CH₄⁹⁺ as a bow tie: a lower bound from the local energy, built term by term

An electron moves around these fixed nuclei, with positions (x, y, z) in bohr:
  1: charge 6 at (0, 0, 0)
  2: charge 1 at (0.522, 0.24, 0)
  3: charge 1 at (0.522, −0.24, 0)
  4: charge 1 at (−0.522, 0.24, 0)
  5: charge 1 at (−0.522, −0.24, 0)
E is the ground-state energy. In atomic units, without the constant repulsion between the nuclei, H = −∇²/2 + V, where V is the sum over the nuclei of −(charge)/(distance from the nucleus). Write Δ for ∇².
A variational calculation with many Gaussians gives E ≈ −24.956 (computed). The task is to prove a lower bound without a basis set.

Terms that are alike share a coefficient, and are written as sums:
  Σ is over all the nuclei
  Σ_A is over nucleus 1
  Σ_B is over nuclei 2, 3, 4 and 5
  Σ_K is over the pairs (2, 3) and (4, 5), 0.48 apart
  Σ_L is over the pairs (1, 2), (1, 3), (1, 4) and (1, 5), 0.57 apart
  Σ_T is over the triples (1, 2, 3) and (1, 4, 5)
Inside a sum, a, b and d are the electron's distances from the first, second and third nucleus. So |∇a| = 1 and Δa = 2/a, and c = ∇a·∇b is the cosine of the angle between the directions to the two nuclei. Also r² = x² + y² + z².

The local energy of φ = exp(−S) is
  W = Hφ/φ = V + ΔS/2 − |∇S|²/2.
For any state ψ, integration by parts gives ⟨ψ|H − W|ψ⟩ = ∫|∇ψ − ψ∇φ/φ|²/2 ≥ 0, so E ≥ inf W (Barta's inequality). Here S must be finite inside the region. It may have cusps, but no kink across a surface, which would add a delta function to W. W is concave in the coefficients of S, so optimizing them is a convex problem with one constraint for each configuration, and only a few constraints are active. Adding a multiple of f to S changes W at the rate Δf/2 − ∇S·∇f. It can raise the best bound by at most its coefficient times the sum of these rates, weighted by the active constraints' Lagrange multipliers. Limits are for ε → 0⁺. Where W diverges, the constraint is that its leading coefficient is not negative, and the rates are those of that coefficient. The rates use the printed coefficients. Multipliers and optimized values are only computed. The multipliers add up to 1, apart from those where W diverges, and negligible ones are left out. “Proved” means that W ≥ the bound was verified for all configurations by interval arithmetic on boxes, with 1/r as a coordinate far away, and with each pole bounded through its coefficient. Proved bounds are rounded down, and the gaps and their percentages come from the bounds and E as printed.

Start with S = α Σ_A(a) + β Σ_B(a), a product of orbitals on all the nuclei. W's poles at the nuclei must not be negative, so α ≥ 6 and β ≥ 1. But far away all the ∇a are parallel, so |∇S|² tends to at least 100, and the best bound is only −50. S needs each cusp only near its own nucleus.

Each new term comes from a scan of simple ones, with additive constants sized from the variational calculation. Every candidate in turn is added, with all the coefficients roughly optimized, and one is picked by how close its bound comes to the computed E, with a penalty for a long formula. The other candidates shown are sampled afterwards, favouring those that gain, but leaving out any that beat it or nearly tie. Pairs of the candidates shown are tried too, though some may be skipped. A pair is kept only if it looks clearly better than those tried that include the term picked and have no tiny coefficient. The search also tries dropping a term that it added earlier. These tries are reported only when they are adopted.

Round 1. About 160 candidates are tried for a term γf, including these:
  f = ln(2 Σ_A(exp(−8a)) + Σ_B(exp(−8a))).
  f = ln(Σ(1/(1 + a))), for which, with m for the sum, ∇m = Σ((−1/(1 + a)²)∇a), Δm = Σ(2/(1 + a)³ − 2/(a(1 + a)²)) and Δf = Δm/m − |∇m|²/m².
  f = ln(0.03 Σ_A(exp(−6a)) + Σ_B(exp(−6a))).
  f = ln(2 Σ_A(exp(−6a)) + Σ_B(exp(−6a))).
  f = ln(Σ(1/(0.5 + a))), for which, with m for the sum, ∇m = Σ((−1/(0.5 + a)²)∇a), Δm = Σ(2/(0.5 + a)³ − 2/(a(0.5 + a)²)) and Δf = Δm/m − |∇m|²/m².
With all the coefficients optimized again:
  f | best γ | bound
  ln(2 Σ_A(exp(−8a)) + Σ_B(exp(−8a))) | −0.16 | −25.9
  ln(Σ(1/(1 + a))) | −4.8 | −26.7
  ln(0.03 Σ_A(exp(−6a)) + Σ_B(exp(−6a))) | −0.18 | −27.6
  ln(2 Σ_A(exp(−6a)) + Σ_B(exp(−6a))) | −0.18 | −25.4
  ln(Σ(1/(0.5 + a))) | −1.9 | −26.8
Keep ln(2 Σ_A(exp(−6a)) + Σ_B(exp(−6a))), so that S = α Σ_A(a) + β Σ_B(a) + γ ln(2 Σ_A(exp(−6a)) + Σ_B(exp(−6a))).
With γ = −0.18, β = 0.1 and α = 4.99, E ≥ −25.38 is proved, which leaves a gap of 0.42 to the computed E.
At the optimum, the active constraints are:
  (1) (0.16, 0, 0.14), 0.21 from nucleus 1: multiplier 0.82
  (2) (0.67, 0, 0), 0.28 from nuclei 2 and 3: multiplier 0.18
  (3) (ε, 0, 0), on nucleus 1: εW → α − 5.64γ − 6 (to three digits), multiplier 1.8

Round 2. About 160 candidates are tried for a term δf, including these:
  f = ln(Σ(exp(−12a))), for which, with m for the sum, ∇m = Σ((−12 exp(−12a))∇a), Δm = Σ((144 − 24/a) exp(−12a)) and Δf = Δm/m − |∇m|²/m².
  f = 1/(0.05 + r²), Δf = 8r²/(0.05 + r²)³ − 6/(0.05 + r²)².
  f = √(0.01 + r²), Δf = 3/√(0.01 + r²) − r²/((0.01 + r²)√(0.01 + r²)).
  f = 1/(0.1 + r²), Δf = 8r²/(0.1 + r²)³ − 6/(0.1 + r²)².
  f = ln(Σ(exp(−8a))), for which, with m for the sum, ∇m = Σ((−8 exp(−8a))∇a), Δm = Σ((64 − 16/a) exp(−8a)) and Δf = Δm/m − |∇m|²/m².
With all the coefficients optimized again:
  f | rates at (1), (2), (3) | weighted sum | best δ | bound
  ln(Σ(exp(−12a))) | 26, 47, −12 | 8.2 | 0.0070 | −25.31
  1/(0.05 + r²) | 150, 34, 0 | 130 | 0.00036 | −25.32
  √(0.01 + r²) | −0.67, −4.3, 0 | −1.3 | −0.034 | −25.32
  1/(0.1 + r²) | 35, 27, 0 | 34 | 0.0013 | −25.33
  ln(Σ(exp(−8a))) | 16, 20, −7.7 | 2.9 | 0.11 | −25.21
Keep ln(Σ(exp(−8a))), so that S = α Σ_A(a) + β Σ_B(a) + γ ln(2 Σ_A(exp(−6a)) + Σ_B(exp(−6a))) + δ ln(Σ(exp(−8a))).
With δ = 0.1, γ = −0.317, β = 0.09 and α = 4.99, E ≥ −25.23 is proved, which leaves a gap of 0.27.
At the optimum, the active constraints are:
  (1) (0, 0, 0.16), 0.16 from nucleus 1: multiplier 0.94
  (2) (0.59, 0.25, 0), 0.069 from nucleus 2: multiplier 0.04
  (3) (0.25, 0.25, 0), 0.27 from nucleus 2: multiplier 0.02
  (4) (ε, 0, 0), on nucleus 1: εW → α − 5.64γ − 7.69δ − 6 (to three digits), multiplier 0.13

Round 3. About 150 candidates are tried for a term ηf, including these:
  f = z²/√(0.01 + r²), Δf = −7z²/((0.01 + r²)√(0.01 + r²)) + 3r²z²/((0.01 + r²)²√(0.01 + r²)) + 2/√(0.01 + r²).
  f = Σ_L(ln(a + b)), Δf = Σ_L(2/(a(a + b)) + 2/(b(a + b)) − 2(1 + c)/(a + b)²).
  f = Σ_B(ln(0.05 + a²)), Δf = Σ_B(6/(0.05 + a²) − 4a²/(0.05 + a²)²).
  f = Σ_B(ln(0.1 + a²)), Δf = Σ_B(6/(0.1 + a²) − 4a²/(0.1 + a²)²).
  f = Σ_T(ln(a + b + d)).
With all the coefficients optimized again:
  f | rates at (1), (2), (3), (4) | weighted sum | best η | bound
  z²/√(0.01 + r²) | −11, 1.5, 2.7, 0 | −10 | −0.0039 | −25.179
  Σ_L(ln(a + b)) | −7.7, −17, −11, 7.0 | −7.2 | −0.018 | −25.120
  Σ_B(ln(0.05 + a²)) | −6.9, 12, 11, 0 | −5.8 | −0.023 | −25.125
  Σ_B(ln(0.1 + a²)) | −4.4, −2.7, 6.1, 0 | −4.1 | −0.036 | −25.133
  Σ_T(ln(a + b + d)) | −2.6, −5.8, −3.2, 1.7 | −2.5 | −0.044 | −25.125
Keep Σ_L(ln(a + b)), so that S = α Σ_A(a) + β Σ_B(a) + γ ln(2 Σ_A(exp(−6a)) + Σ_B(exp(−6a))) + δ ln(Σ(exp(−8a))) + η Σ_L(ln(a + b)).
With η = −0.02, δ = 0.09, γ = −0.316, β = 0.105 and α = 5.05, E ≥ −25.123 is proved, which leaves a gap of 0.17.
At the optimum, the active constraints are:
  (1) (0, 0.21, 0), 0.21 from nucleus 1: multiplier 0.7
  (2) (0.25, 0.15, 0), 0.29 from nuclei 1 and 2: multiplier 0.24
  (3) (0.71, 0.08, 0), 0.25 from nucleus 2: multiplier 0.06
  (4) (ε, 0, 0), on nucleus 1: εW → α − 5.64γ − 7.69δ + 6.96η − 6 (to three digits), multiplier 1.6

Round 4. About 140 candidates are tried for a term ζf, including these:
  f = Σ_K(1/(a + b)), Δf = Σ_K(−2/(a(a + b)²) − 2/(b(a + b)²) + 4(1 + c)/(a + b)³).
  f = ln(Σ(1/(0.02 + a²))), for which, with m for the sum, ∇m = Σ((−2a/(0.02 + a²)²)∇a), Δm = Σ(8a²/(0.02 + a²)³ − 6/(0.02 + a²)²) and Δf = Δm/m − |∇m|²/m².
  f = Σ_L(1/(a + b)), Δf = Σ_L(−2/(a(a + b)²) − 2/(b(a + b)²) + 4(1 + c)/(a + b)³).
  f = y²/√(0.01 + r²), Δf = −7y²/((0.01 + r²)√(0.01 + r²)) + 3r²y²/((0.01 + r²)²√(0.01 + r²)) + 2/√(0.01 + r²).
One more from the sample is left out, because its weighted sum of rates is unreliable.
With all the coefficients optimized again:
  f | rates at (1), (2), (3), (4) | weighted sum | best ζ | bound
  Σ_K(1/(a + b)) | 4.2, −9.9, 12, 0 | 1.3 | no gain (meaning under about 1% of what is left to gain)
  ln(Σ(1/(0.02 + a²))) | 15, 2.8, 16, 0 | 12 | 0.0026 | −25.090
  Σ_L(1/(a + b)) | 24.5, −0.974, 22.5, −12.1 | −1.1 | −0.011 | −25.107
  y²/√(0.01 + r²) | −10, −0.12, 1.3, 0 | −7.0 | −0.00028 | −25.118
Keep ln(Σ(1/(0.02 + a²))), so that S = α Σ_A(a) + β Σ_B(a) + γ ln(2 Σ_A(exp(−6a)) + Σ_B(exp(−6a))) + δ ln(Σ(exp(−8a))) + η Σ_L(ln(a + b)) + ζ ln(Σ(1/(0.02 + a²))).
With ζ = 0.003, η = −0.02, δ = 0.095, γ = −0.327, β = 0.111 and α = 5.028, E ≥ −25.097 is proved, which leaves a gap of 0.14.

So far, S = 5.028 Σ_A(a) + 0.111 Σ_B(a) − 0.327 ln(2 Σ_A(exp(−6a)) + Σ_B(exp(−6a))) + 0.095 ln(Σ(exp(−8a))) − 0.02 Σ_L(ln(a + b)) + 0.003 ln(Σ(1/(0.02 + a²)))
gives E ≥ −25.097. The gap is 0.56% of the binding energy, −E.

The search went further. Those steps are left out, as each gained little or was not proved, but they did lead to a better bound. The best one proved is E ≥ −25.086, which leaves a gap of 0.13, and comes from
  S = 4.868 Σ_A(a) + 0.111 Σ_B(a) − 0.286 ln(2 Σ_A(exp(−6a)) + Σ_B(exp(−6a))) + 0.08 ln(Σ(exp(−8a))) − 0.015 Σ_L(ln(a + b)) + 0.003 ln(Σ(1/(0.02 + a²))) − 0.04 ln(30 Σ_A(exp(−6a)) + Σ_B(exp(−6a))).